Eight impenetrable particles of unequal masses

Point particles of masses 2, 6, 2, 4, 2, 2, 3 and 6 keep that order in a hard box of length 1. H = −Σ(1/mᵢ)∂ᵢ², and ψ vanishes at every contact, so this is a billiard in an 8-simplex. Bound its ground energy E, in units of π².

Bounds are rounded outwards (lower ones down, upper ones up). Percentages come from the printed bounds.

Equal masses m are free fermions with E = 204/m, and adding mass lowers E, so 34 ≤ E ≤ 102.

Let s₀, …, s₈ be the gaps. Their product φ is positive, and its local energy Hφ/φ, whose minimum is a lower bound (Barta), is 1/(s₀s₁) + 1/(3s₁s₂) + 1/(s₂s₃) + 1/(2s₃s₄) + 1/(s₄s₅) + 1/(s₅s₆) + 2/(3s₆s₇) + 1/(3s₇s₈). Apply AM–GM with the weights (8, 2, 7, 3, 6, 6, 5, 5)/42. The resulting monomial is least at s = (8, 10, 9, 10, 9, 12, 11, 10, 5)/84, so π²E ≥ 8×42³/(5⁵·8⁸·9¹⁸·10³⁰·11¹¹·12²⁹·14⁷·15⁵·16⁸·30⁵)^(1/42), or E ≥ 44.25.

Dropping the kinetic energy of every (k + 1)-th particle turns it into a wall that may stand anywhere. A block between walls costs e/length², and by Hölder the blocks together cost at least (Σ∛e)³. Unequal blocks are triangles and tetrahedra, certified by finite elements. Their e and all cube roots are rounded down.

k | frozen particles | blocks' masses and e | cost
1 | 1, 3, 5, 7 | (6) 1/6; (4) 1/4; (2) 1/2; (6) 1/6 | (0.550 + 0.629 + 0.793 + 0.550)³ ≥ 16.04
1 | 2, 4, 6, 8 | (2) 1/2; (2) 1/2; (2) 1/2; (3) 1/3 | (0.793 + 0.793 + 0.793 + 0.693)³ ≥ 28.99
2 | 1, 4, 7 | (6, 2) 1.555; (2, 2) 5/2; (6) 1/6 | (1.158 + 1.357 + 0.550)³ ≥ 28.79
2 | 2, 5, 8 | (2) 1/2; (2, 4) 1.821; (2, 3) 2.062 | (0.793 + 1.221 + 1.272)³ ≥ 35.48
2 | 3, 6 | (2, 6) 1.555; (4, 2) 1.821; (3, 6) 1.214 | (1.158 + 1.221 + 1.066)³ ≥ 40.88
3 | 1, 5 | (6, 2, 4) 3.962; (2, 3, 6) 4.415 | (1.582 + 1.640)³ ≥ 33.44
3 | 2, 6 | (2) 1/2; (2, 4, 2) 5.861; (3, 6) 1.214 | (0.793 + 1.802 + 1.066)³ ≥ 49.06
3 | 3, 7 | (2, 6) 1.555; (4, 2, 2) 5.629; (6) 1/6 | (1.158 + 1.778 + 0.550)³ ≥ 42.36
3 | 4, 8 | (2, 6, 2) 5.418; (2, 2, 3) 6.125 | (1.756 + 1.829)³ ≥ 46.07

Each particle moves in k of its k + 1 rows, so E ≥ 16.04 + 28.99 ≥ 45.03, E ≥ (28.79 + 35.48 + 40.88)/2 ≥ 52.57 and E ≥ (33.44 + 49.06 + 42.36 + 46.07)/3 ≥ 56.97. From above, try Πsᵃ, with a power a for each gap.

gap | adjacent Σ1/m | a | Σ(1/m)/(2a − 1) | mean s
s₀ | 1/2 | 5/4 | 1/3 | 3.5/34.5 = 0.101
s₁ | 1/2 + 1/6 = 2/3 | 3/2 | 1/3 | 4/34.5 = 0.116
s₂ | 1/6 + 1/2 = 2/3 | 3/2 | 1/3 | 4/34.5 = 0.116
s₃ | 1/2 + 1/4 = 3/4 | 3/2 | 3/8 | 4/34.5 = 0.116
s₄ | 1/4 + 1/2 = 3/4 | 3/2 | 3/8 | 4/34.5 = 0.116
s₅ | 1/2 + 1/2 = 1 | 7/4 | 2/5 | 4.5/34.5 = 0.130
s₆ | 1/2 + 1/3 = 5/6 | 3/2 | 5/12 | 4/34.5 = 0.116
s₇ | 1/3 + 1/6 = 1/2 | 5/4 | 1/3 | 3.5/34.5 = 0.101
s₈ | 1/6 | 1 | 1/6 | 3/34.5 = 0.087

With Σ(2a + 1) = 34.5 and the fourth column's sum, Dirichlet's integral gives π²E ≤ 33.5×32.5×(46/15)/4. A polynomial factor improves on it:

degree | terms | E ≤ | excess over 56.97 | time
0 | 1 | 84.58 | 48% | 5 ms
1 | 9 | 83.74 | 47% | 5 ms
2 | 45 | 77.31 | 36% | 10 ms
3 | 165 | 75.61 | 33% | 50 ms

So 56.97 ≤ E ≤ 75.61, where the lower bound is that of k = 3. The last trial state has the mean gaps (0.101, 0.112, 0.114, 0.119, 0.120, 0.133, 0.123, 0.104, 0.074).